Frustrating spins 1 on a tube of 3 stacked triangles

All 9 sites have spin s = 1. H = Σ J Sᵢ·Sⱼ over 15 bonds:
J = 1 on 1–3, 2–3, 4–6, 5–6, 7–9, 8–9
J = −1 on 1–4, 2–5, 3–6, 5–8, 6–9
J = x on 1–2, 4–5, 4–7, 7–8
As x rises from 0, bound the first point x* at which the ground state's total spin changes.

Bounds are rounded outwards (lower ones down, upper ones up), and the intercepts and slopes of the states' lines are rounded up. Percentages come from the printed bounds.

Write H = A + xB. For x ≤ 0, Lieb–Mattis applies to the sublattices {1,2,4,5,7,8} and {3,6,9}, of spins 6×1 = 6 and 3×1 = 3, so S = 3. Let E be the lowest energy with S = 3, and F that of the other 9 sectors. Certified diagonalization (0.4 s) gives, at x = 0:
S | multiplets | energy ≥ | slope ⟨B⟩ ≤
0 | 232 | −10.454 | −0.483
1 | 603 | −11.395 | 0.785
2 | 750 | −12.200 | 1.984
3 | 672 | −12.890 | 3.876
4 | 468 | −11.326 | 3.914
5 | 258 | −9.455 | 3.939
6 | 111 | −7.279 | 3.952
The 3 sectors left out have energy ≥ −4.778.

Split B into solvable pieces, with S(…) summing spins:
  S₇·S(4,8) ≥ −1×(2 + 1) = −3
  S₁·S₂ ≥ −1×(1 + 1) = −2
  S₄·S₅ ≥ −1×(1 + 1) = −2
So B ≥ −3 − 2 − 2 = −7. By Weyl, F ≥ −12.2 − 7x while E's state at x = 0 gives E ≤ −12.889 + 3.876x, so x* ≥ 0.689/10.876 ≥ 0.0633.

E and F are concave, so they lie above their chords and below their states' lines ⟨A⟩ + x⟨B⟩. The spin holds while one of E's lines is under F's chords, and has changed once one of F's lines is under E's chords. A coarse scan first finds the spin changed at x = 0.5, so start there.
x = 0.5: E ≥ −10.982 with line −12.836 + 3.71x, and F ≥ −11.527 (S = 2) with line −11.972 + 0.892x.
  −12.889 + 3.876x minus F's chord is −0.689 at 0 and 0.576 at 0.5, so x* ≥ 0.5×0.689/1.265 ≥ 0.272.
  −11.972 + 0.892x minus E's chord is 0.918 at 0 and −0.544 at 0.5, so x* ≤ 0.5×0.918/1.462 ≤ 0.314.
x = 0.3: E ≥ −11.736 with line −12.878 + 3.81x, and F ≥ −11.735 (S = 2) with line −12.093 + 1.199x.
  −12.878 + 3.81x minus F's chord is −0.678 at 0 and 0 at 0.3, so x* ≥ 0.3×0.678/0.678 ≥ 0.3000.
  −12.093 + 1.199x minus E's chord is 0.0027 at 0.3 and −0.5115 at 0.5, so x* ≤ 0.3 + 0.2×0.0027/0.5142 ≤ 0.3011.

So 0.3000 ≤ x* ≤ 0.3011. The width is 0.37% of the lower end, and Weyl's bound reached 21% of that end. To first order in x, S = 2 would cross at (−12.2 + 12.89)/(3.876 − 1.984) ≈ 0.365. Classical spins start to cant near 0.274. Further diagonalization finds a ground state with S = 2 at x = 0.302 and 0.5; S = 0 at x = 1; S = 1 at x = 1.5 and 2; S = 2 at x = 3; S = 3 at x = 5 and 10.